Consistent marginals for the spin-3/2 XX chain with single-ion anisotropy and rhombic anisotropy

Each site n ∈ ℤ has a spin Sₙ of length 3/2 (ħ = 1), and

H = Σₙ [SˣₙSˣₙ₊₁ + SʸₙSʸₙ₊₁ − (Sᶻₙ)² − 0.25 [(Sˣₙ)² − (Sʸₙ)²]].

Bound the ground-state energy per site, e, by requiring a cluster's density matrix to look translation invariant.

Gaps and percentages come from the printed, rounded numbers, unless stated otherwise.

On S₁S₂S₃, sharing each term equally among its copies gives

K = (1/2) (Sˣ₁Sˣ₂ + Sʸ₁Sʸ₂ + Sˣ₂Sˣ₃ + Sʸ₂Sʸ₃) − (1/3) [(Sᶻ₁)² + (Sᶻ₂)² + (Sᶻ₃)²] − (1/12) [(Sˣ₁)² − (Sʸ₁)² + (Sˣ₂)² − (Sʸ₂)² + (Sˣ₃)² − (Sʸ₃)²],

whose translates add up to H. The sectors of K begin at −3.6991 for even parity of the number of steps down from all spins up and −3.6991 for odd. So e ≥ −3.6991 (bounds are verified and rounded outwards). Averaged over translations, the true state has the same reduced density matrix (marginal) on S₁S₂ and S₂S₃, and minimizing ⟨K⟩ under that condition raises the bound to −3.6565. To see what matters, each row below requires one more operator to have the same mean on all its copies in the cluster. Each was picked for its gain and simplicity, from up to 13 tried at that step. Any last rows that gained almost nothing are left out.

operator | copies' means in the previous optimal density matrix | e ≥ | part of the full gain so far
(Sˣₙ)² − (Sʸₙ)² | 1.59, 1.39, 1.59 | −3.6665 | 77%
(Sᶻₙ)² | 1.22, 1.09, 1.22 | −3.6611 | 89%

The multipliers of these conditions add terms that cancel between translates. Rounded, they give the certificate

K′ = 0.5 (Sˣ₁Sˣ₂ + Sʸ₁Sʸ₂) + 0.5 (Sˣ₂Sˣ₃ + Sʸ₂Sʸ₃) − 0.3 (Sᶻ₁)² − 0.4 (Sᶻ₂)² − 0.3 (Sᶻ₃)² + 0.05 [(Sˣ₁)² − (Sʸ₁)²] − 0.35 [(Sˣ₂)² − (Sʸ₂)²] + 0.05 [(Sˣ₃)² − (Sʸ₃)²].

The sectors of K′ begin at −3.6618 for even parity and −3.6618 for odd. So e ≥ −3.6618. The last row's −3.6611 uses the multipliers before rounding, and the full −3.6565 uses all the conditions, in separate certificates.

On S₁…S₄, equal shares give −3.6936, and equal marginals on S₁S₂S₃ and S₂S₃S₄ give −3.6510.

operator | copies' means in the previous optimal density matrix | e ≥ | part of the full gain so far | lost if only this row is dropped (from unrounded values)
(Sˣₙ)² − (Sʸₙ)² | 1.62, 1.46, 1.46, 1.62 | −3.6738 | 46% | 32%
(Sᶻₙ)²(Sᶻₙ₊₁)² | 1.57, 1.27, 1.57 | −3.6599 | 79% | 0.2%
SᶻₙSᶻₙ₊₁ | −0.40, −0.22, −0.40 | −3.6530 | 95% | 0.2%
(Sᶻₙ)² | 1.135, 1.103, 1.103, 1.135 | −3.6522 | 97% | 3%
SˣₙSˣₙ₊₁ + SʸₙSʸₙ₊₁ | −2.154, −2.146, −2.154 | −3.6513 | 99% | 2%

Rounded, the multipliers of these conditions give

K″ = 0.2 (Sˣ₁Sˣ₂ + Sʸ₁Sʸ₂) + 0.58 (Sˣ₂Sˣ₃ + Sʸ₂Sʸ₃) + 0.22 (Sˣ₃Sˣ₄ + Sʸ₃Sʸ₄) − 0.1 (Sᶻ₁)² − 0.4 (Sᶻ₂)² − 0.4 (Sᶻ₃)² − 0.1 (Sᶻ₄)² + 0.04 [(Sˣ₁)² − (Sʸ₁)²] − 0.16 [(Sˣ₂)² − (Sʸ₂)²] − 0.17 [(Sˣ₃)² − (Sʸ₃)²] + 0.04 [(Sˣ₄)² − (Sʸ₄)²] − 0.02 (Sᶻ₁)²(Sᶻ₂)² + 0.04 (Sᶻ₂)²(Sᶻ₃)² − 0.02 (Sᶻ₃)²(Sᶻ₄)² + 0.02 Sᶻ₁Sᶻ₂ − 0.04 Sᶻ₂Sᶻ₃ + 0.02 Sᶻ₃Sᶻ₄.

The sectors of K″ begin at −3.6521 for even parity and −3.644 for odd. So e ≥ −3.6521. The last row's −3.6513 uses the multipliers before rounding, and the full −3.6510 uses all the conditions, in separate certificates.

Matrix-product states of bond dimension χ give e ≤ −3.634 (χ = 2) and −3.640 (χ = 4 to 32). The best product state found has −3.5765, so the correlation energy is about 0.0635. The table's three lower bounds impose no condition, equal means for the terms of H, and equal marginals. The gap from the third to −3.640 is given relative to the correlation energy.

cluster | states | no condition | terms of H | marginals | gap | time
S₁S₂ | 16 | −3.912 | −3.912 | −3.912 | 428% | 0.4 s
S₁S₂S₃ | 64 | −3.6991 | −3.6611 | −3.6565 | 26% | 0.04 s
S₁…S₄ | 256 | −3.6936 | −3.652 | −3.6510 | 17% | 1 s

Hence −3.6510 ≤ e ≤ −3.640. The lower bound comes from the marginals on S₁…S₄, by a separate certificate that is not printed. On S₁…S₄, operators outside H close 8% of the gap left at −3.652.

uncertified mean | optimum on 3 spins | on 4 | trial state
SˣₙSˣₙ₊₁ + SʸₙSʸₙ₊₁ | −2.164 | −2.152 | −2.150
(Sᶻₙ)² | 1.104 | 1.108 | 1.092
(Sˣₙ)² − (Sʸₙ)² | 1.553 | 1.563 | 1.597

The optimum has entropy 1.09 bits on S₁S₂S₃ but 1.33 on S₁S₂, a drop that no translation-invariant state can have. On S₁…S₄ the drop is 1.3 bits.

With coefficient g on O = (Sˣₙ)² − (Sʸₙ)², equal marginals within S₁S₂S₃ and freshly optimized trial states with χ ≤ 16 give:

g | e ≥ | e ≤ | product state | gap | ⟨O⟩ at the optimum | in the trial state
−0.125 | −3.472 | −3.446 | −3.363 | 31% | 1.377 | 1.500
−0.25 | −3.6565 | −3.640 | −3.5765 | 26% | 1.553 | 1.597
−0.375 | −3.856 | −3.843 | −3.791 | 25% | 1.622 | 1.641
−0.5 | −4.061 | −4.050 | −4.006 | 25% | 1.655 | 1.665
−0.75 | −4.4786 | −4.4702 | −4.4356 | 24% | 1.685 | 1.691